Slowest relaxation of a stirred mixture of 3 species

N particles react by
A + B ⇌ A + C, k = 2 forward, 4 back
A + B ⇌ 2B, k = 1 forward, 1 back
A + B ⇌ B + C, k = 1 forward, 2 back
A + C ⇌ B + C, k = 1 forward, 1 back
at rates k·nn′/N, or k·n(n − 1)/N for like reactants. Bound the master equation's least nonzero decay rate Δ, over all compositions, as N → ∞.

All bounds are rounded outwards (lower ones down, upper ones up). The percentage width comes from the printed bounds.

Write dp/dt = −Hp/N. Detailed balance holds at A:B:C = 2:2:1, so H is similar to a sum of positive terms hᵢⱼ, one for each pair of particles. Two particles: H = [[4,−4,−2,−2], [−2,5,0,−1], [−1,0,2,0], [−1,−1,0,3]] on AB,AC,BB,BC; and H = 0 on any other pair. So a pair term has norm at most 7.537.

Upper bounds. The fractions obey a′ = −2ab − ac + b² + 3bc, b′ = −ab + 5ac − b² − bc, c′ = 3ab − 4ac − 2bc. Near an equilibrium, linear observables are eigenfunctions up to an error of order 1/√N, so each nonzero eigenvalue x of the linearized dynamics is at least Δ. Among the species present, its matrix is minus the Jacobian. For absent species it is instead minus the rate matrix of one such particle in that background, which counts as lost when a reaction leaves two of them. For example, by composition A:B:C,
1:0:0 has [[0,0,0], [0,4,−4], [0,−2,5]], x(x² − 9x + 12) = 0, so Δ ≤ (9 − √33)/2 ≤ 1.6278.
0:0:1 has [[5,−1,0], [−1,3,0], [0,0,0]], x(x² − 8x + 14) = 0, so Δ ≤ 4 − √2 ≤ 2.586.
2:2:1 has [[5,−3,−4], [−3,7,−8], [−2,−4,12]]/5, x(5x² − 24x + 26) = 0, so Δ ≤ (12 − √14)/5 ≤ 1.652.

Lower bounds. H² sums products of pair terms that coincide (≥ 0), share one particle (T) or are disjoint (R ≥ 0). If T + tR ≥ κH for n particles and some fixed t, averaging over the n-subsets of N particles gives T + tR(n − 3)/(N − 3) ≥ κH(N − 2)/(n − 2). For large N the left side is at most H², so Δ ≥ κ/(n − 2). For n = 3, κ is the least generalized eigenvalue away from the zero mode. On the class of connected states on which H acts:
AAB,AAC,ABB,ABC,ACC,BBB,BBC,BCC: H = [[8,−8,−2,−2,0,0,0,0], [−4,10,0,−1,0,0,0,0], [−2,0,10,−4,0,−6,−4,0], [−2,−2,−4,12,−8,0,−4,−4], [0,0,0,−2,10,0,0,−2], [0,0,−2,0,0,6,0,0], [0,0,−2,−2,0,0,8,0], [0,0,0,−1,−2,0,0,6]], T = [[48,−72,−16,−14,16,12,16,8], [−36,66,8,−10,8,0,4,4], [−16,16,78,−44,32,−60,−36,16], [−14,−20,−44,120,−100,12,−44,−36], [4,4,8,−25,52,0,4,−16], [4,0,−20,4,0,30,4,0], [8,4,−18,−22,8,6,50,4], [2,2,4,−9,−16,0,2,20]], 148κ⁷ − 5131κ⁶ + 69127κ⁵ − 450490κ⁴ + 1399790κ³ − 1497520κ² − 873750κ + 974876 = 0, κ = −0.7580
That proves nothing.

Lower bounds on Δ as n grows. Knabe's version uses only the n-particle gap ε and the pair term's norm, and the other columns are κ/(n − 2):
n | largest matrix | gap ε of H ≥ | Knabe (ε − 7.537)/(n − 2) | t = 0 | t = 1 | t = 100 | seconds
3 | 8 | 4.035 | none | fails (≈ −0.76) | fails (≈ −0.76) | fails (≈ −0.76) | 0.01
4 | 13 | 4.585 | none | fails (≈ −0.23) | 0.0169 | 0.634 | 0.02
5 | 19 | 5.284 | none | 0.0137 | 0.304 | 0.943 | 0.02
7 | 34 | 7.06 | none | 0.208 | 0.559 | 1.31 | 0.02
10 | 64 | 10.66 | 0.390 | 0.279 | 0.804 | 1.546 | 0.03
15 | 134 | 18.71 | 0.859 | 0.315 | 1.11 | 1.6201 | 0.09
25 | 349 | 36.46 | 1.25 | 0.339 | 1.40 | 1.6252 | 0.7

So 1.6252 ≤ Δ ≤ 1.6278, a width of 0.16% of the upper bound. A worst state (uncertified) at n = 25, t = 100 has mean composition 96:2:2%, against 100:0:0% for the best equilibrium above.